Onsager's bound for 75 line charges in an anisotropic harmonic trap

75 classical line charges (or point vortices) move in a plane: 50 of kind A (charge q = 1) and 25 of kind B (charge q = 13). A pair at distance r has the energy −qq′ ln r, and the trap gives each particle q(x² + 9y²)/2. Enclose the lowest energy E₀.

Bounds are rounded outwards (lower ones down, upper ones up). Gaps come from the printed bounds, and shares of the gap are rounded so that they add up.

Onsager's idea is to smear each charge over a disc of radius a. By Newton's theorem that can only lower the repulsions, and it adds the self-energy q²(1/8 − ½ ln a). The result is a charged fluid, whose energy is convex in its density, so it can't lie below the fluid's equilibrium.

The fluid. A uniform ellipse with charge Q = 375 and semi-axes X, Y has the inner field 2Q(x/X, y/Y)/(X + Y). To cancel the trap it needs X(X + Y) = 750 and Y(X + Y) = 250/3. So (X + Y)² = 2500/3, X = 25.9808 and Y = 2.8868. Its energy is Q²[3/8 − ½ ln((X + Y)/2)] = 140625[3/8 − ¼ ln(625/3)] = −134969.74.

Smearing also raises a particle's trap energy by (5/4)qa². The two costs are least at a² = (1/5)q, when the disc has the fluid's density, and then total q²(3/8 − ½ ln a). The table uses the unrounded a.
kind | a | cost each | cost in all
A | 0.4472 | 0.77736 | 38.87
B | 1.6125 | 23.00464 | 575.12
Subtracting 613.99 gives E₀ ≥ −135583.8.

The best of 300 numerical descents gives −135583.8 ≤ E₀ ≤ −135562.6. Smearing adds 213.8 to each of its second moments Σqx², which the table compares with the fluid's.
axis | fluid's edge | farthest particle | fluid's moment | crystal's | smeared crystal's
x | 25.98 | 23.58 | 63281 | 62950 | 63164
y | 2.89 | 2.59 | 781.3 | 580.6 | 794.4

Overlapping discs account for 6.6% of the gap (uncertified, from unrounded values): 32 AA pairs within 0.89, the closest at 0.70 (0.2%); 66 AB pairs within 2.06, the closest at 1.84 (0.4%) and 26 BB pairs within 3.22, the closest at 2.71 (6.0%). The rest is the smeared crystal's energy above the fluid's. Relative to Σq² = 4275, the gap is 0.50%. Other shapes, each at its best size, do no better:
smearing | lower bound | gap
hollow rings | −135791 | 5.3%
Gaussian clouds | −135667 | 2.4%
discs of one radius, 1.51 | −135693 | 3.1%